A donor with three different masses

The masses along x, y and z are 1, 5/3 and 2.5. In effective atomic units H = ½p_x² + 0.3p_y² + 0.2p_z² − 1/r. Enclose E, the lowest level with odd parity under x → −x, even parity under y → −y and odd parity under z → −z, in the 3D continuum.

Bounds are rounded outwards (lower ones down, upper ones up). Gaps and percentages come from the printed numbers.

Lowering every inverse mass to 0.4 leaves a Coulomb level with n = 3, so E ≥ −1/(2·0.4·3²) ≥ −0.13889. The kinetic energy contains 0.2(p_x² + p_y² + p_z²), 0.1(p_x² + p_y²) and 0.2p_x². Each can take part of the charge, as a Coulomb problem in 3, 2 and 1 dimensions with n ≥ 3, 3/2 and 1. Shares in the ratio 3.6 : 0.45 : 0.4 give E ≥ −1/8.9 ≥ −0.11236. From above, the trial function r² e^(−λr) with nℓ, abs(m) = 3d, 1 has ⟨H⟩ = (12/35)λ² − (1/3)λ, and λ = 0.49 gives E ≤ −0.08101.

To prove E ≥ ε, show that H − ε has no negative eigenvalue. For a share t of the kinetic energy, write H − ε = [t(p² + λ²)/2 − 1/r] + W. The bracket is diagonal in the Sturmians, which are Coulomb functions with the common exponent λ and ⟨1/r⟩ = 1. Its entries are tλn − 1, with n = radial nodes + ℓ + 1, so only the first few are negative. W is a sum of squares ‖Xψ‖². Projecting each Xψ on a few Sturmians can only lower it, and leaves a finite matrix (Bazley–Fox).

Take t = 0.4, λ = 0.67 and ε = −0.08979, so that W = 0.3p_x² + 0.1p_y² + 0.00001. Drop the last term, which is positive. Let c₁ to c₈ be ψ's coefficients on (nℓ, abs(m)) = (3d, 1), (4d, 1), (5d, 1), (5g, 3), (5g, 1), (6d, 1), (6g, 3), (6g, 1). The bracket is nonnegative on all others, and on these it gives
  −0.196c₁² + 0.072c₂² + 0.34c₃² + 0.34c₄² + 0.34c₅² + 0.608c₆² + 0.608c₇² + 0.608c₈².
Projected on n ≤ 5, the term in p_x² adds
  0.2546(c₁ + (17√6/114)c₂ − 0.1149c₃ − (25√2/76)c₄ + 0.5275c₅ − (2√14/133)c₆ − (5√5/76)c₇ + 0.1668c₈)²
  + 0.2698(c₂ + (9√14/119)c₃ + (√3/102)c₄ − (√21/238)c₅ − (4√21/119)c₆ − (5√30/68)c₇ + 0.4567c₈)²
  + 0.1824(c₃ + (√42/108)c₄ − (√6/36)c₅ + (√6/4)c₆ + (√105/54)c₇ − (√15/18)c₈)²
  + 0.1117(c₄ + (√10/10)c₇)²
  + 0.1117(c₅ + (√10/10)c₈)²
  + 0.1005(c₆)²
  + 0.1005(c₇)²
  + 0.1005(c₈)².
The term in p_y² adds
  0.02792(c₁ + (2√6/15)c₂ − (√21/21)c₃ + √2 c₄ + (√14/7)c₅ − (√14/35)c₆ + (√5/5)c₇ + (√35/35)c₈)²
  + 0.02680(c₂ − (√21/14)c₆ + (√30/4)c₇ + (√210/28)c₈)².
The sum has the diagonal 0.0865, 0.406, 0.549, 0.563, 0.531, 0.787, 0.831, 0.799. Eliminating c₈ down to c₁ gives the pivots 0.799, 0.829, 0.783, 0.527, 0.554, 0.533, 0.354, 0.015. With no negative pivots, E ≥ −0.08979.

Now every square is projected on n ≤ N + 1 and ℓ ≤ max ℓ + 1. The upper bound is Rayleigh–Ritz's on n ≤ N, with its own λ, and both are checked in interval arithmetic.
N | max ℓ | functions | λ | t | lower | upper | gap/binding | seconds, given λ
3 | 2 | 1 | 0.65 | 0.4 | −0.0879 | −0.0809 | 0.082 | 0.05
4 | 3 | 2 | 0.65 | 0.39 | −0.0876 | −0.0810 | 0.077 | 0.05
5 | 4 | 5 | 0.7 | 0.34 | −0.08563 | −0.08509 | 0.0063 | 0.04
7 | 6 | 14 | 0.8 | 0.26 | −0.085440 | −0.085398 | 4.9e-4 | 0.04
9 | 8 | 30 | 0.8 | 0.26 | −0.0854230 | −0.0854179 | 6.0e-5 | 0.04
12 | 11 | 70 | 1 | 0.17 | −0.08542069 | −0.08542014 | 6.4e-6 | 0.05
16 | 12 | 154 | 1 | 0.17 | −0.085420321 | −0.085420297 | 2.8e-7 | 0.09
The binding energy obeys 0.085420297 ≤ −E ≤ 0.085420321, and relative gaps use its lower end. The earlier lower bounds fall short of the best upper one by 63% (heaviest mass), 32% (split charge) and 5.1% (the worked projection).

At N = 9 and ε = −0.0854230, W = 0.37p_x² + 0.17p_y² + 0.07p_z² + 0.002223. Without the term in p_x², the bound is −0.156; without p_y², the bound is −0.0945; without p_z², the bound is −0.099.

Keeping only the lowest angular momenta, at N = 9 and the same λ, with t searched afresh:
max ℓ | its weight in ψ at N = 16 (uncertified) | lower | upper
2 | 0.9468 | −0.0889 | −0.0810
4 | 0.0512 | −0.08559 | −0.08514
6 | 0.0020 | −0.0854289 | −0.085405

The best Ritz function's moments (uncertified), with the first trial's in brackets, are ⟨1/r⟩ ≈ 0.171 (0.163), ⟨x²⟩ ≈ 30.1 (25.0), ⟨y²⟩ ≈ 7.21 (8.33), ⟨z²⟩ ≈ 16.7 (25.0), ⟨p_x²⟩ ≈ 0.0867 (0.103), ⟨p_y²⟩ ≈ 0.0395 (0.0343) and ⟨p_z²⟩ ≈ 0.151 (0.103).

Varying the mass along z:
mass along z | binding at least | at most
0.75 | 0.052125 | 0.052126
1.75 | 0.074856 | 0.074858
2.5 | 0.085420 | 0.085421
3.5 | 0.095730 | 0.095731

The sector's lowest level of H + gp_z² is concave in g, and its slope is the mean ⟨p_z²⟩. So the chords between lower bounds at ±g and E ≤ −0.085420297 enclose that mean.
g | lower at g | lower at −g | mean ≥ | ≤
0.06 | −0.077604689 | −0.096357419 | 0.130 | 0.183
0.006 | −0.084528475 | −0.086342025 | 0.1486 | 0.1537
0.0006 | −0.085329822 | −0.085511119 | 0.15079 | 0.15137